A correlation in the Ising antiferromagnet on the stacked kagome lattice

The infinite stacked kagome lattice has sites A, B and C in each cell (x,y,z). The bonds are A–A(0,0,1), A–B, A–B(−1,0,0), A–C, A–C(0,−1,0), B–B(0,0,1), B–C, B–C(1,−1,0), C–C(0,0,1) and their translates, where a bare letter means cell 0. Each site has a spin + or −, and δᵢⱼ is 1 for equal spins and 0 otherwise. The Boltzmann weight has a factor (3/4)^δᵢⱼ for each bond. Up to a shift of the energy's zero, that is H = −ΣJσᵢσⱼ with βJ = −0.144. Bound ⟨δᵢⱼ⟩ on sites A and B, averaged over the lattice's symmetries, in any periodic Gibbs state.

Bounds are rounded outwards (lower ones down, upper ones up), and the gaps between them come from the printed numbers.

Averaging over lattice symmetries and reversing all spins keeps a state Gibbs. In a Gibbs state any finite set of free sites has Boltzmann probabilities given its boundary (the Dobrushin–Lanford–Ruelle equations), but the boundary's distribution is unknown. So any quantity's average lies between its least and greatest conditional mean, and terms that average to zero by symmetry may be added to it first. The tables give these conditional means, with one boundary state for each distinct row of means, and in each ⟨X⟩ is the wanted average.

Let site 0 = A be free, with the boundary 1 = A(0,0,1), 2 = A(0,0,−1), 3 = B, 4 = B(−1,0,0), 5 = C, 6 = C(0,−1,0). Take X = (δ₀₃ + δ₀₄ + δ₀₅ + δ₀₆)/4 and Y = (δ₃₅ + δ₄₆)/2. By symmetry ⟨X⟩ = ⟨Y⟩.
boundary | odds +:− | X | Y | X − (6/23)(X − Y)
++++++ | 729:4096 | 0.1511 | 1 | 0.373
+++++− | 81:256 | 0.370 | 1/2 | 0.404
++++−− | 9:16 | 1/2 | 0 | 17/46
+++−+− | 9:16 | 1/2 | 1 | 0.630
+++−−− | 1:1 | 1/2 | 1/2 | 0.500
++−−−− | 16:9 | 9/25 | 1 | 0.527
+−++++ | 81:256 | 81/337 | 1 | 0.439
+−+++− | 9:16 | 43/100 | 1/2 | 0.448
X − (6/23)(X − Y) is least at ++++−−, so ⟨X⟩ ≥ 17/46. X is greatest at ++++−−, +++−+− and +++−−−, so ⟨X⟩ ≤ 1/2.

Using every such identity gives a linear program for the boundary states' probabilities. Each row below adds one set of free sites, which replaces any that it contains. Gaps are relative to |⟨δᵢⱼ⟩ − 1/2|, the distance from random states, which is 0.0615 at the last row's midpoint.
region added | unknowns | ⟨δᵢⱼ⟩ ≥ | ⟨δᵢⱼ⟩ ≤ | gap | time
each single site | 12 | 0.370 | 0.500 | 211% | <0.01 s
B(−1,0,0), A | 88 | 0.410 | 0.468 | 94% | 0.02 s
A, A(0,0,1) | 180 | 0.414 | 0.462 | 78% | 0.07 s
C(0,−1,0), B(−1,0,0), A | 318 | 0.422 | 0.460 | 62% | 0.1 s
A, B, A(1,0,0) | 926 | 0.423 | 0.454 | 50% | 0.9 s

In row 3, the range is [0.310, 0.626] from one region and its own symmetries alone, the same with identities between single sites and [0.412, 0.462] with those between pairs. With the weight (3/4)^(δᵢⱼ) changed to w^(δᵢⱼ), row 3 gives [0.338, 0.457] at w = 2/5, [0.366, 0.454] at w = 3/5, [0.445, 0.470] at w = 5/6 and [0.473, 0.482] at w = 10/11.